The hyperfine ground state of a copper complex with 30 nuclei

A spin 1/2, S₁, has H = Σ A S₁·I (model values, MHz) with 1 × ⁶³Cu (I = 3/2, A = 60), 1 × ¹⁴N (I = 1, A = 50), 8 × ¹⁴N (I = 1, A = 40), 4 × ³⁵Cl (I = 3/2, A = 30), 8 × ³⁵Cl (I = 3/2, A = 8), 4 × ¹⁴N (I = 1, A = 3) and 4 × ¹H (I = 1/2, A = 1). Bound the lowest energy E₀.

Bounds are rounded outwards (lower ones down, upper ones up), term by term in the sums for δ. Errors come from the printed bounds.

E₀ is at least the sum of the minima of H's parts, and for spins a ≤ b a dot product lies between −a(b+1) and ab. Nucleus by nucleus, E₀ ≥ −60×(1/2)×(3/2 + 1) − 50×(1/2)×(1 + 1) − 8×40×(1/2)×(1 + 1) − 4×30×(1/2)×(3/2 + 1) − 8×8×(1/2)×(3/2 + 1) − 4×3×(1/2)×(1 + 1) − 4×1×(1/2)×(1/2 + 1) = −690.

Call the groups' total spins S₂ to S₈. A star of bonds has no sign problem, so by Perron–Frobenius the ground state has each at its largest size, K = 3/2 for S₂, 1 for S₃, 8×1 = 8 for S₄, 4×3/2 = 6 for S₅, 8×3/2 = 12 for S₆, 4×1 = 4 for S₇ and 4×1/2 = 2 for S₈. Lieb–Mattis gives its total spin, S = |3/2 + 1 + 8 + 6 + 12 + 4 + 2 − 1/2| = 34. The collinear state gives E₀ ≤ −(1/2)×(60×3/2 + 50×1 + 40×8 + 30×6 + 8×12 + 3×4 + 1×2) = −375, and group by group E₀ ≥ −60×(1/2)×(3/2 + 1) − 50×(1/2)×(1 + 1) − 40×(1/2)×(8 + 1) − 30×(1/2)×(6 + 1) − 8×(1/2)×(12 + 1) − 3×(1/2)×(4 + 1) − 1×(1/2)×(2 + 1) = −471.

Slice the couplings into nested layers, each with one coupling to a sum of spins S(…):
  10 S₁·S₂ ≥ −10×(1/2)×(3/2 + 1) = −12.5
  10 S₁·S(2,3) ≥ −10×(1/2)×(5/2 + 1) = −17.5
  10 S₁·S(2,3,4) ≥ −10×(1/2)×(21/2 + 1) = −57.5
  22 S₁·S(2,3,4,5) ≥ −22×(1/2)×(33/2 + 1) = −192.5
  5 S₁·S(2…6) ≥ −5×(1/2)×(57/2 + 1) = −73.75
  2 S₁·S(2…7) ≥ −2×(1/2)×(65/2 + 1) = −33.5
  S₁·S(2…8) ≥ −1×(1/2)×(69/2 + 1) = −17.75
So E₀ ≥ −405.

For spin 1/2 and A > 0 the ground state has every group up and the central spin down, mixed with single flip-flops. Its energy is −ΣAK/2 − δ, where the secular equation reads δ = Σ A²K/(2ΣAK + 2δ − A). Here 2ΣAK = 1500 and A²K = 60²×3/2 = 5400, 50²×1 = 2500, 40²×8 = 12800, 30²×6 = 5400, 8²×12 = 768, 3²×4 = 36, 1²×2 = 2. The right side falls with δ, so upper and lower bounds alternate, starting from half the largest A:
  δ ≤ 30 gives δ ≥ 5400/1500 + 2500/1510 + 12800/1520 + 5400/1530 + 768/1552 + 36/1557 + 2/1559 ≥ 3.6 + 1.65 + 8.42 + 3.52 + 0.49 + 0.02 + 0.001 = 17.701
  δ ≥ 17.701 gives δ ≤ 5400/1475.402 + 2500/1485.402 + 12800/1495.402 + 5400/1505.402 + 768/1527.402 + 36/1532.402 + 2/1534.402 ≤ 3.67 + 1.69 + 8.56 + 3.59 + 0.51 + 0.03 + 0.002 = 18.052
  δ ≤ 18.052 gives δ ≥ 5400/1476.104 + 2500/1486.104 + 12800/1496.104 + 5400/1506.104 + 768/1528.104 + 36/1533.104 + 2/1535.104 ≥ 3.658 + 1.682 + 8.555 + 3.585 + 0.502 + 0.023 + 0.001 = 18.006
  δ ≥ 18.006 gives δ ≤ 5400/1476.012 + 2500/1486.012 + 12800/1496.012 + 5400/1506.012 + 768/1528.012 + 36/1533.012 + 2/1535.012 ≤ 3.659 + 1.683 + 8.557 + 3.586 + 0.503 + 0.024 + 0.002 = 18.014
So E₀ ≥ −(1500/4 + 18.014) = −393.014, and E₀ ≤ −393.006.

From above, couple spins of sizes a and b to c (a ⊗ b → c), step by step. In a coupled state Sᵢ acts as gᵢS(X) (projection theorem), with g = 1 at first. Joining X to Y adds the energy G times the product S(X)·S(Y), where G = Σ A gᵢgⱼ over the bonds between them:
  Align S(2,3,4,5) to 33/2: g = 2/33 for spin 1, 1/11 for spin 3/2, 4/11 for spin 6 and 16/33 for spin 8.
  Align S(6,7,8) to 18: g = 1/9 for spin 2, 2/9 for spin 4 and 2/3 for spin 12.
  S₁ with S(2,3,4,5), 1/2 ⊗ 33/2 → 16: product (272 − 0.75 − 288.75)/2 = −8.75, G = 60×(1/11) + 50×(2/33) + 40×(16/33) + 30×(4/11) = 1280/33, energy −11200/33; g scales by (0.75 − 8.75)/272 = −1/34 and 35/34.
  S(1…5) with S(6,7,8), 16 ⊗ 18 → 34: product (1190 − 272 − 342)/2 = 288, G = 8×(−1/34)×(2/3) + 3×(−1/34)×(2/9) + 1×(−1/34)×(1/9) = −55/306, energy −880/17.
So E₀ ≤ −11200/33 − 880/17 < −391.15, with S = 34.

Diagonalizing 8 states certifies −393.0099 ≤ E₀ ≤ −393.0098 MHz. Measured from the upper end, and relative to the 18.0098 that it gains below the collinear state, the errors are 1649% for nuclei, 433% for groups, 67% for layers, 0.023% for δ's lower bound on E₀ and 10% for the coupled state. At total Sᶻ = 34, ⟨Sᶻ⟩ ≈ −0.476 for S₁, 1.495 for S₂, 0.998 for S₃, 7.989 for S₄, 5.995 for S₅, 11.999 for S₆, 4.000 for S₇ and 2.000 for S₈.